8 to 400 bosons with springs and a Gaussian force in two dimensions

N identical bosons move in the two-dimensional continuum at zero total momentum, with H = Σpᵢ²/2m + Σv(rᵢⱼ) and
v(r) = r² + 10 exp(−r²).
Units are ħ = m = 1. Bound ε, the ground-state energy divided by the number of pairs N(N − 1)/2, for N = 8, 25, 80 and 400.

Bounds are rounded outwards (lower ones down, upper ones up), as are the terms that add up to them. Percentages come from the printed numbers.

H is the sum over pairs of h = ap² + v with a = 2/N, so ε is at least h's lowest level (Hall–Post). Averaging over triples or quadruples instead needs the ground state of three or four bosons with ħ²/m = 3a/2 or 2a, which Temple's inequality can enclose. A real state also has a structure factor S(q) = 1 + (N − 1)⟨exp(iq·r)⟩ ≥ 0, which the pair problem ignores. Any φ with a positive Fourier transform makes use of it: Σφ(rᵢⱼ) ≥ −Nφ(0)/2, so ε is at least the lowest level of h − φ, less φ(0)/(N − 1). For φ = Σc exp(−(r/b)²) the condition is Σcb² exp(−b²q²/4) > 0, which is checked for all q. Where S is negative, φ is fitted with up to two, four and six Gaussians, and a fit is shown only if it closes a further 1% of the gap. From above, a Gaussian in which each component of r has variance s gives ε ≤ a/2s + 2 s + 10/(1 + 2s), and a Hartree state puts every particle in one round orbital of freer shape.

N = 8. At a = 0.25, ε ≥ 4.301. Three bosons could give at most 13.479/3, but no gain was certified. Four bosons could give at most 28.325/6, but no gain was certified. The lowest level of h has S(2.39) ≈ −0.901, which no real state can have. With φ = 6.54 exp(−(r/1.1)²) − 8.6 exp(−(r/1.6)²) + 4.3 exp(−(r/2.1)²) − 0.59 exp(−(r/3.1)²) + 0.04 exp(−(r/5)²), ε ≥ 4.557 − 1.69/7 ≥ 4.315 (0.3 s). At s = 1.12, ε ≤ 0.112 + 5.327 = 5.439, and the Hartree state gives 5.285.

N = 25. At a = 0.08, ε ≥ 3.88. Three bosons could give at most 12.02/3, but no gain was certified. Four bosons could give at most 25.81/6, but no gain was certified. The lowest level of h has S(2.45) ≈ −6.80, which no real state can have. With φ = 14.38 exp(−(r/0.82)²) − 7.99 exp(−(r/1.1)²), ε ≥ 4.44 − 6.39/24 ≥ 4.17 (0.1 s). With φ = 19.63 exp(−(r/0.97)²) − 20.3 exp(−(r/1.4)²) + 7.14 exp(−(r/1.9)²) − 0.56 exp(−(r/2.8)²), ε ≥ 4.76 − 5.91/24 ≥ 4.51 (0.5 s). With six Gaussians, ε ≥ 4.80 − 5.39/24 ≥ 4.57 (0.7 s). At s = 1.09, ε ≤ 0.04 + 5.33 = 5.37, and the Hartree state gives 5.17.

N = 80. At a = 0.025, ε ≥ 3.63. Three bosons could give at most 11.13/3, but no gain was certified. Four bosons could give at most 24.26/6, but no gain was certified. The lowest level of h has S(2.48) ≈ −27.3, which no real state can have. With φ = 14.08 exp(−(r/0.81)²) − 7.63 exp(−(r/1.1)²), ε ≥ 4.25 − 6.45/79 ≥ 4.16 (0.4 s). With φ = 18.24 exp(−(r/0.96)²) − 17.93 exp(−(r/1.4)²) + 6.08 exp(−(r/1.9)²) − 0.49 exp(−(r/2.7)²), ε ≥ 4.60 − 5.9/79 ≥ 4.52 (1.1 s). With five Gaussians, ε ≥ 4.73 − 5.49/79 ≥ 4.66 (1.5 s). At s = 1.09, ε ≤ 0.02 + 5.33 = 5.35, and the Hartree state gives 5.11.

N = 400. At a = 0.005, ε ≥ 3.45. The lowest level of h has S(2.51) ≈ −151, which no real state can have. With φ = 13.3 exp(−(r/0.8)²) − 7.03 exp(−(r/1.1)²), ε ≥ 4.06 − 6.27/399 ≥ 4.04 (0.8 s). With φ = 15.03 exp(−r²) − 12.58 exp(−(r/1.5)²) + 3.2 exp(−(r/2.1)²), ε ≥ 4.48 − 5.65/399 ≥ 4.46 (2.1 s). With five Gaussians, ε ≥ 4.64 − 5.48/399 ≥ 4.62 (1.8 s). At s = 1.08, ε ≤ 0.01 + 5.33 = 5.34, and the Hartree state gives 5.08.

Summary. The Hall–Post gap runs up to the Hartree bound, so it includes that state's own error. It is relative to the Hartree state's height above min v ≈ 3.30, and the next column gives the share of it that this step closes.
N | Hall–Post gap | φ | energy per particle
8 | 50% | 1% | [15.10, 18.50]
25 | 69% | 53% | [54.84, 62.04]
80 | 82% | 70% | [184.0, 201.9]
400 | 92% | 72% | [921.6, 1014]